Temple and Schur bounds for V₃Cr as a butterfly

Sites 1, 2, 3 are V⁴⁺ (s = 1/2); site 4 is Cr³⁺ (s = 3/2). H = Σ J Sᵢ·Sⱼ over 5 bonds (model values, cm⁻¹):
J = 100 on 2–3
J = 80 on 1–3
J = 44 on 1–2
J = 10 on 1–4, 2–4
Bound E(S), the lowest energy of total spin S, and find the ground state's spin.

Bounds are rounded outwards (lower ones down, upper ones up), and the squared elements w and the terms of Schur's sum are rounded up. Errors and differences come from the printed numbers.

With S(…) summing spins, H is H₀ = 44 S₁·S₂ + 80 S(1,2)·S₃ + 10 S(1,2,3)·S₄ plus V = 20 S₂·S₃ − 10 S₃·S₄. If S(1,2) and S(1,2,3) have spins a and b, H₀ has Kambe's levels ε = −18 a(a+1) + 35 b(b+1) + 5 S(S+1) − 81.75. Piece by piece,
  20 S₂·S₃ ≥ −20×(1/2)×(1/2 + 1) = −15
  −10 S₃·S₄ ≥ −10×(1/2)×(3/2) = −7.5
So V ≥ −15 − 7.5 = −22.5.

By Weyl, a sector's nth level is at least its nth ε − 22.5; ρ is this bound for n = 2. Its first Kambe state has ⟨H⟩ = η ≥ E, where each bond of V adds J × projection factors × the dot product of the groups it joins. V's squared elements w to other states follow from 6j symbols, and only nonzero ones are listed. Temple gives E ≥ η − Σw/(ρ − η) if η < ρ. The Schur complement gives E ≥ L if L < ρ and Σ w/(ε − 22.5 − L) ≤ η − L.

S = 1, 3 multiplets: (a, b) = (1, 1/2) at ε = −81.5, (0, 1/2) at −45.5, (1, 3/2) at 23.5.
  η = −81.5 + 20×(1/2)×(−1) − 10×(−1/3)×(−5/4) = −287/3, between −95.6667 and −95.6666, and ρ = −68.
  To (0, 1/2) at −45.5: w = 20²×3/16 = 75
  To (1, 3/2) at 23.5: w = 10²×5/9 < 55.556
  Temple: E ≥ −95.6667 − 130.556/27.6666 ≥ −100.39.
  Schur: L = −98.67 works, as 75/30.67 + 55.556/99.67 ≤ 2.4454 + 0.5574 = 3.0028 ≤ 3.0033.

S = 2, 3 multiplets: (a, b) = (1, 1/2) at ε = −61.5, (0, 1/2) at −25.5, (1, 3/2) at 43.5.
  η = −61.5 + 20×(1/2)×(−1) − 10×(−1/3)×(3/4) = −69, and ρ = −48.
  To (0, 1/2) at −25.5: w = 20²×3/16 = 75
  To (1, 3/2) at 43.5: w = 10²×1 = 100
  Temple: E ≥ −69 − 175/21 ≥ −77.34.
  Schur: L = −73.06 works, as 75/25.06 + 100/94.06 ≤ 2.993 + 1.064 = 4.057 ≤ 4.06.

Diagonalization certifies −97.246 ≤ E(1) ≤ −97.245. Errors from that upper end, relative to η − E ≈ −95.6666 + 97.245 = 1.5784, with Schur and Ritz keeping the lowest Kambe states exactly:
  Weyl: ≥ −104 (428%)
  Temple: ≥ −100.39 (199%)
  1 state: ≥ −98.67 (90%), ≤ −95.6666 (100%)
  2 states: ≥ −97.40 (9.8%), ≤ −96.84 (26%)
Second-order perturbation theory, −95.6666 − 75/36 − 55.556/105 ≈ −98.28, is too low by 66% of η − E.

For other spins Weyl gives E(0) ≥ −9 from (1, 3/2), E(3) ≥ 51 from (1, 3/2). So S = 1 is lowest, by between −73.06 + 97.245 = 24.185 and −69 + 97.246 = 28.246 cm⁻¹.